Rotational levels of ⁸⁰Se¹⁶O up to J = 80

For the ³Σ⁻ state of ⁸⁰Se¹⁶O, with electron spin ignored, let ρ = r/(1.648 Å) > 0 be the scaled bond length and z = 1 − 1/ρ. At rotational quantum number J, in cm⁻¹,

H_J = 0.4657(−d²/dρ² + J(J + 1)/ρ²) + V, V = 468300z² − 514000z³ − 256000z⁴ − 450000z⁵ + 12000000z⁶.

The constant B = 0.4657 belongs to the reduced mass 13.327 u. V was fitted to B3LYP/def2-TZVPP energies from 1.47 to 1.94 Å (rms error 2 cm⁻¹ about its unrounded minimum) and made to keep a single well outside that range; the rounded numbers define H_J.

Bound the lowest eigenvalue E(J) for J ≤ 80, and the rotational constant B₀ = 0.4657⟨1/ρ²⟩ of the J = 0 state. All claims are about this model, not about experiment.

Bounds, including the coefficients of linear ones, the range of B₀'s percentage change and any figure marked "at least", are rounded outwards (lower ones down, upper ones up). Gaps and percentages come from the printed numbers.

By Sturm's theorem V ≥ 363600z² for all z < 1. The right side is Kratzer's potential, 363600/ρ² − 727200/ρ + 363600. Its 1/ρ² term joins the centrifugal one, leaving a Coulomb problem at any J. With g = 363600/0.4657 = 780760.146 and n = ½ + √(g + (J + ½)²),

E(J) ≥ 363600·(1 − g/n²).

At J = 0, n = 884.106471 and E ≥ 411.2; at J = 80, n = 887.765685 and E ≥ 3399.0. The curve 364000(z − 0.0002)² − 1, also under V and with its own g = 781619.068, gives a lower bound β on the next level when n is raised by 1.

Trial functions ρ^p exp(−bρ) have rational moments. For J = 0 take p = 1001.8 and b = 1000, so that (2003.6 − k)⟨zᵏ⁺¹⟩ = (3.6 − 2k)⟨zᵏ⟩ + k⟨zᵏ⁻¹⟩ and ⟨z⟩ = 0.00180, ⟨z²⟩ = 0.000500786, ⟨z³⟩ = 1.70×10⁻⁶, ⟨z⁴⟩ = 7.49×10⁻⁷, ⟨z⁵⟩ = 1.74×10⁻⁹ and ⟨z⁶⟩ = 1.87×10⁻⁹. The kinetic energy is 0.4657·1000²/2002.6 = 232.548 and ⟨V⟩ = 234.518 − 0.871 − 0.192 − 0.001 + 0.022. The sum ε, rounded up below, is an upper bound, and with the variance σ² Temple's lower bound is ε − σ²/(β − ε).

J | Kratzer's bound | p | b | ε | σ² | β | Temple's bound
0 | 411.2 | 1001.8 | 1000 | 466.03 | 200 | 1230.6 | 465.76
20 | 606.4 | 1002.24 | 1000 | 660.93 | 198 | 1425 | 660.66
40 | 1172.1 | 999.46 | 996 | 1226.13 | 200 | 1988.6 | 1225.86
60 | 2104.8 | 997.5 | 992 | 2158.92 | 200 | 2917.8 | 2158.65
80 | 3399.0 | 994.3 | 986 | 3454.80 | 200 | 4207.2 | 3454.52

At J = 80 the gap between the bounds, relative to the rotational energy 2989, is 1.9% with Kratzer's curve (200 ms) and 0.0094% with Temple's (60 ms, given β). Mixing in the powers ρ^(p−2) to ρ^(p+2) gives [3454.72021, 3454.72033], or 4.0×10⁻⁶% (4 ms, given β, p and b), and with ρ^(p−4) to ρ^(p+4) the gap is 3.3×10⁻⁸% (7 ms). Those nine functions give 465.953211 ≤ E(0) ≤ 465.953212, 660.850539 ≤ E(20) ≤ 660.850540, 1226.053043 ≤ E(40) ≤ 1226.053044, 2158.843867 ≤ E(60) ≤ 2158.843868 and 3454.720307 ≤ E(80) ≤ 3454.720308.

H_J is linear in λ = J(J + 1), so E is a minimum of linear functions and concave in λ. It lies above the chord from λ = 0 to 6480, and below the line given by the J = 0 trial function, whose ⟨1/ρ²⟩ is 2000²/(2003.6·2002.6). For all 81 values of J at once,

465.953 + 0.461229λ ≤ E(J) ≤ 466.03 + 0.46426λ.

At J = 40 (λ = 1640) this reads 1222.36856 ≤ E ≤ 1227.4164. The chord loses 3.7 there, against 54 for Kratzer's curve.

B₀ is the slope at λ = 0, so it lies between the slopes of the chords on either side. The operator is just as well defined for the unphysical λ = ±¼. Thirteen functions give E ≥ 465.837152272 at λ = −¼, E ≤ 465.953211299 at 0 and E ≥ 466.069270267 at ¼, so 0.46423587 ≤ B₀ ≤ 0.46423611. Zero-point motion thus changes the rotational constant of ⁸⁰Se¹⁶O by −0.3144% to −0.3143%. Dunham's first-order estimate, with ω = 2√(0.4657·468300) and a₁ = −514000/468300 − 2, is B + 3B²(1 + a₁)/ω = 0.46423880, too high by at least 2.6×10⁻⁶.

Concavity also makes the rigid rotor E(0) + B₀λ an upper bound. Its certified excess, beside the usual centrifugal estimate (0.4657²/468300)λ², is:

J | excess | estimate
20 | [0.08173, 0.08184] | 0.0816934
40 | [1.24699, 1.24739] | 1.24559
60 | [6.21262, 6.21351] | 6.20370
80 | [19.4813, 19.4829] | 19.4464

At J = 80 the estimate is too low by at least 0.034.

Gaps and ratios use the printed bounds unless stated. Intermediate decimals and uncertified values are each rounded from full precision.